Weighted clusters for the SU(3) Heisenberg model on the hexaboride net, J = (1, 1)

SU(3) spins, each with three colours, sit on the infinite hexaboride net (octahedra joined into a cubic array). Its 3D cell has six sites (A1 to A6), and A3(1,0,0) is A3 shifted by (1,0,0) cells. Each cell's 15 bonds form two symmetry classes:
class 1, J₁ = 1: A1–A2, A1–A4, A1–A5, A1–A6, A2–A3, A2–A4, A2–A6, A3–A4, A3–A5, A3–A6, A4–A5, A5–A6 (making octahedra)
class 2, J₂ = 1: A1–A3(1,0,0), A2–A5(0,−1,0), A4–A6(0,0,1) (making dimers)
H = Σ J Pᵢⱼ counts each bond once. Pᵢⱼ swaps two sites' colours. Bound the ground-state energy per site, e.

Bounds are rounded outwards (lower ones down, upper ones up), and a tiny safety margin can shift even round values. Unless stated otherwise, gaps and percentages come from the printed numbers.

Let p₁, p₂ be the means of ⟨P⟩ over each class. Then e = 2p₁ + 0.5 p₂. The contents of Young diagrams with at most three rows show 4p₁ + p₂ ≥ −2 on a five-arm star (A1, A2, A4, A5, A6, A3(1,0,0)). Multiplying by 0.5 gives e ≥ −1.0000.

Any state bounds e from above. These repeat a unit along the given cell vectors, perhaps with commuting or disjoint gates on top, so that interval arithmetic can evaluate them on the infinite lattice.
optimized unit | repeated by | e ≤
twelve unentangled spins | (1,1,0) (1,0,1) (0,1,1) | 10⁻⁶
three 6-site clusters | (1,1,−1) (1,0,1) (0,1,1) | −0.8333
two 6-site clusters joined by six 2-site gates | (1,1,0) (1,0,1) (0,1,1) | −0.8333

For Anderson's cluster bound, spread one cell's total couplings, 12 for p₁ and 3 for p₂, over the matching terms in a cluster, to make an operator W. Averaged over its symmetry copies, ⟨W⟩ = 6e in the ground state, so e ≥ λ/6 for its lowest eigenvalue λ. The weights can be tuned, and other terms added with weights that cancel over equivalent places, since neither changes that average. These are five of 31 clusters tried with tuned weights, each the best trade-off of bound and simplicity in its size range, except IV, picked as a weaker contrast:
I, A1 with four of its five neighbours: A1, A3(1,0,0), A2, A4, A6
II, A1 with its five neighbours: A1, A3(1,0,0), A2, A4, A5, A6
III, a class-1 triangle with its six neighbours: A1, A2, A6, A3, A4, A5, A3(1,0,0), A4(0,0,−1), A5(0,−1,0)
IV, A1 with four of its five neighbours and four further sites: A1, A2, A4, A5, A6, A2(0,1,0), A4(0,0,−1), A5(0,−1,0), A6(0,0,1)
V, A1 with its five neighbours and five further sites: A1, A2, A4, A5, A6, A3, A3(1,0,0), A2(0,1,0), A4(0,0,−1), A5(0,−1,0), A6(0,0,1)

The table has certified lower bounds on e, with the number of free weights in brackets. The gap is from a row's best bound to the best trial state's energy, relative to 1.6666, that state's depth below the infinite-temperature energy 5/6.
cluster | sites | bonds by class | equal weights | tuned weights | added pair terms | added three-site terms | gap | seconds
I | 5 | 5+1 | −1.2583 | −1.2501 (2) | −1.1758 (3) | −1.0811 (5) | 15% | 0.2
II | 6 | 8+1 | −1.1124 | −1.0001 (1) | none free | −1.0001 (2) | 10% | 0.3
III | 9 | 12+3 | −1.0002 | −0.9628 (2) | −0.9628 (3) | −0.9500 (12) | 7.0% | 2
IV | 9 | 8+4 | −1.0904 | −1.0903 (1) | −1.0551 (2) | −0.9718 (6) | 8.3% | 1
V | 11 | 12+5 | −0.9399 | −0.9344 (3) | −0.9321 (9) | not run | 5.9% | 11
On V, tuned weights close 5.2% of the gap from −0.9399 and added pair terms 2.2%.

Number the sites of V from 1 to 11. Each row's terms share its weight evenly.
for | terms | equal weight | mean in a ground state of that W | tuned weight
p₁ | 1–2, 1–3, 1–4, 1–5 | 4 | −0.448 | 4.7
p₁ | 2–3, 2–5, 3–4, 4–5 | 4 | −0.399 | 4.9
p₁ | 2–6, 3–6, 4–6, 5–6 | 4 | −0.475 | 2.4
p₂ | 1–7 | 0.6 | −0.033 | 0.6
p₂ | 2–10, 3–11, 4–8, 5–9 | 2.4 | −0.138 | 2.4
Equal weights let p₁ be −0.475 on 2–6 but −0.399 on the equivalent 2–3. Tuning gives these two terms the weights 0.60 and 1.2, and both means become −0.446 in a mixture of the tuned W's lowest states. For the Young diagrams [5,4,2], [4,4,3], [6,3,2], [5,3,3], [7,2,2], W's lowest levels are −5.6061, −5.5907, −5.5895, −5.5845, −5.3959, and no other sector goes below the least of them. With these rounded weights, interval Cholesky factorization proves W ≥ −5.6062, so e ≥ −0.9344.

That optimum still tells apart operators that the lattice makes equivalent. Added terms equalize the sets (a) and (b) in turn, each the best of up to four tried, using four of the six further free weights.
set | added terms | mean just before its turn | weight
(a) | P on 1–6 | 0.991 | 0.9
(a) | P on 2–4, 3–5 | 0.973 | −0.9
(b) | P on 1–8, 1–9, 1–10, 1–11 | 0.455 | 0.1
(b) | P on 2–7, 3–7, 4–7, 5–7 | 0.443 | −0.1
(b) | P on 2–9, 2–11, 3–8, 3–10, 4–9, 4–11, 5–8, 5–10 | 0.432 | −0.1
(b) | P on 6–8, 6–9, 6–10, 6–11 | 0.473 | 0.1
The five earlier weights are now 3.9, 5.8, 2.3, 0.4, 2.6. With this rounding, W ≥ −5.5936, so e ≥ −0.9323, a gain of 0.0021. With unrounded weights, the two steps bring 72% and 28% of the gain. The table's −0.9321 comes from a separate certificate, with all nine free weights tuned to seven decimals.

The best lower bound is the table's entry for V with added pair terms, whose certificate isn't printed. So −0.9321 ≤ e ≤ −0.8333, which is 0.8333 to 0.9321 below the unentangled state's 0.
uncertified mean | optimum of cluster V | best trial state | difference × coefficient in e
p₁ | −0.4469 | −0.5000 | −0.1062
p₂ | −0.0766 | 0.3333 | 0.2050
The last column adds up to 0.0988, which is cluster V's gap.

Retuning cluster III, without added terms, at other values of J₂ gives these bounds, beside its uncertified means:
J₂ | e ≥ | p₁ | p₂
0.25 | −0.9672 | −0.50 | 0.20
0.5 | −0.9507 | −0.48 | 0.07
0.75 | −0.9492 | −0.47 | −0.05
1.25 | −0.9942 | −0.40 | −0.31
1.5 | −1.0395 | −0.36 | −0.43
2 | −1.1785 | −0.26 | −0.66
Used as a trial state at another J₂, the original ground state has energy e + (0.5 p₂)(J₂ − 1), which can't be below that row's bound. Since e ≤ −0.8333, J₂ = 2 gives p₂ ≥ (−1.1785 + 0.8333)/0.5 ≥ −0.691 and J₂ = 0.25 gives p₂ ≤ (−0.9672 + 0.8333)/(−0.375) ≤ 0.358.